Free energy of a mixed-spin Heisenberg cluster of five sites

Quantum spins a, c of size 2 and b, d, e of size 3/2 have H = ΣJ S·S′ = a·b + a·e + b·c + c·d + 2 a·c. With ħ and Boltzmann's constant 1, bound F = −T ln Z at T = 5.

Bounds are rounded outwards (lower ones down, upper ones up), and the gaps between them come from the printed numbers.

There are 5² × 4³ = 1600 states. With X = S(S + 1) = 6 and 15/4, the means mₙ of Hⁿ over them are m₁ = 0, m₂ = ΣJ²XX′/3 = (4×(15/4)×6 + 4×6²)/3 = 78 and, with one triangle, abc, m₃ = (2/3)ΣΠ(JX) − ΣJ³XX′/6 = (2/3)(270) − 378/6 = 117. Exact integer traces give the next ones as 69996/5, 50718, 67820343/20, 773861613/40.

Adding angular momenta, a·(b + e) ≥ −8, 2 a·c ≥ −12 and c·(b + d) ≥ −8, so H ≥ −28. Parallel spins give the ceiling 20.

Z/1600 is the mean over the spectrum of φ(x) = exp(−(1/5)x), whose derivatives alternate in sign. A Gauss, Radau or Lobatto rule replaces the spectrum by a few weighted nodes with the same first K moments. It fixes none, one or both of those two ends as nodes, and the others are the roots of an orthogonal polynomial. By Hermite's remainder it overestimates Z if it has a node at −28, and otherwise underestimates it.
K = 2: Radau gives (39/431) φ(−28) + (392/431) φ(39/14) ≈ 24.47 + 0.52, so F ≥ −52.982.
   Radau gives (200/239) φ(−39/10) + (39/239) φ(20) ≈ 1.8255 + 0.0030, so F ≤ −39.906.
K = 3: Lobatto gives 0.03720 φ(−28) + 0.8457 φ(−741/482) + 0.1171 φ(20) ≈ 10.06 + 1.15 + 0.002, so F ≥ −48.974.
   Gauss, from the roots of 2x² − 3x − 156, gives 0.54231 φ((3 − √1257)/4) + 0.45769 φ((3 + √1257)/4) ≈ 2.748 + 0.067, so F ≤ −42.063.
K = 4: Radau, from the roots of 97240x² − 507046x − 6578559, gives 0.01200 φ(−28) + 0.6238 φ(−6.021) + 0.3642 φ(11.24) ≈ 3.245 + 2.080 + 0.038, so F ≥ −45.287.
   Radau, from the roots of 37960x² + 201050x − 1954719, gives 0.38408 φ(−10.297) + 0.5576 φ(5.001) + 0.05833 φ(20) ≈ 3.012 + 0.205 + 0.001, so F ≤ −42.732.
K = 5: Lobatto, from the roots of x² + 1.920x − 56.68, gives 0.0049348 φ(−28) + 0.4670 φ(−8.550) + 0.4809 φ(6.630) + 0.04713 φ(20) ≈ 1.3345 + 2.5820 + 0.1277 + 0.0009, so F ≥ −43.877.
   Gauss, from the roots of x³ − 2.66072x² − 175.486x + 90.5364, gives 0.250756 φ(−12.2579) + 0.555653 φ(0.512701) + 0.19359 φ(14.41) ≈ 2.910 + 0.502 + 0.011, so F ≤ −43.041.
K = 6: Radau, from the roots of x³ − 6.7735x² − 154.04x + 368.78, gives 0.0018846 φ(−28) + 0.32479 φ(−10.749) + 0.51741 φ(2.2458) + 0.15592 φ(15.277) ≈ 0.510 + 2.788 + 0.330 + 0.007, so F ≥ −43.342.
   Radau, from the roots of x³ + 6.029490x² − 129.4593x − 356.9590, gives 0.1712536 φ(−13.61316) + 0.5018 φ(−2.580) + 0.2961 φ(10.16) + 0.03085 φ(20) ≈ 2.6065 + 0.8407 + 0.0388 + 0.0006, so F ≤ −43.133.

Twenty traces took 0.9 s. Gaps are relative to −T ln 1600 − F, which is 6.28 at the last row's midpoint, and K = 11 is skipped.
K | F ≥ | F ≤ | gap
6 | −43.342 | −43.133 | 3.3%
7 | −43.211 | −43.161 | 0.80%
8 | −43.1790 | −43.1689 | 0.16%
9 | −43.1723 | −43.1704 | 0.030%
10 | −43.17112 | −43.17079 | 0.0053%
12 | −43.1708572 | −43.1708500 | 0.00011%
13 | −43.17085208 | −43.17085121 | 1.4×10⁻⁵%
For the lower bound at K = 6, the bond-by-bond floor −30 gives −43.379, and the floor −18.61 from a certified diagonalization gives −43.216.

The susceptibility has χT = tr M²e^(−H/T)/Z, with M = ΣSᶻ. The same rules bound that trace, on the spectrum weighted by M², and it is divided by the opposite bound on Z. The mean of M² over all states is ΣX/3 = 31/4, that of M²H is (2/9)ΣJXX′ = 36, and higher powers of H give 1567/2, 163653/20, 860034/5, 11820249/5. With K = 12:
T | F ≥ | F ≤ | χT ≥ | χT ≤
20 | −149.437 | −149.436 | 6.188 | 6.189
10 | −77.349 | −77.348 | 5.093 | 5.094
5 | −43.171 | −43.170 | 3.867 | 3.868
5/2 | −28.175 | −28.169 | 2.85 | 2.87
5/4 | −23.21 | −22.20 | 0.92 | 6.98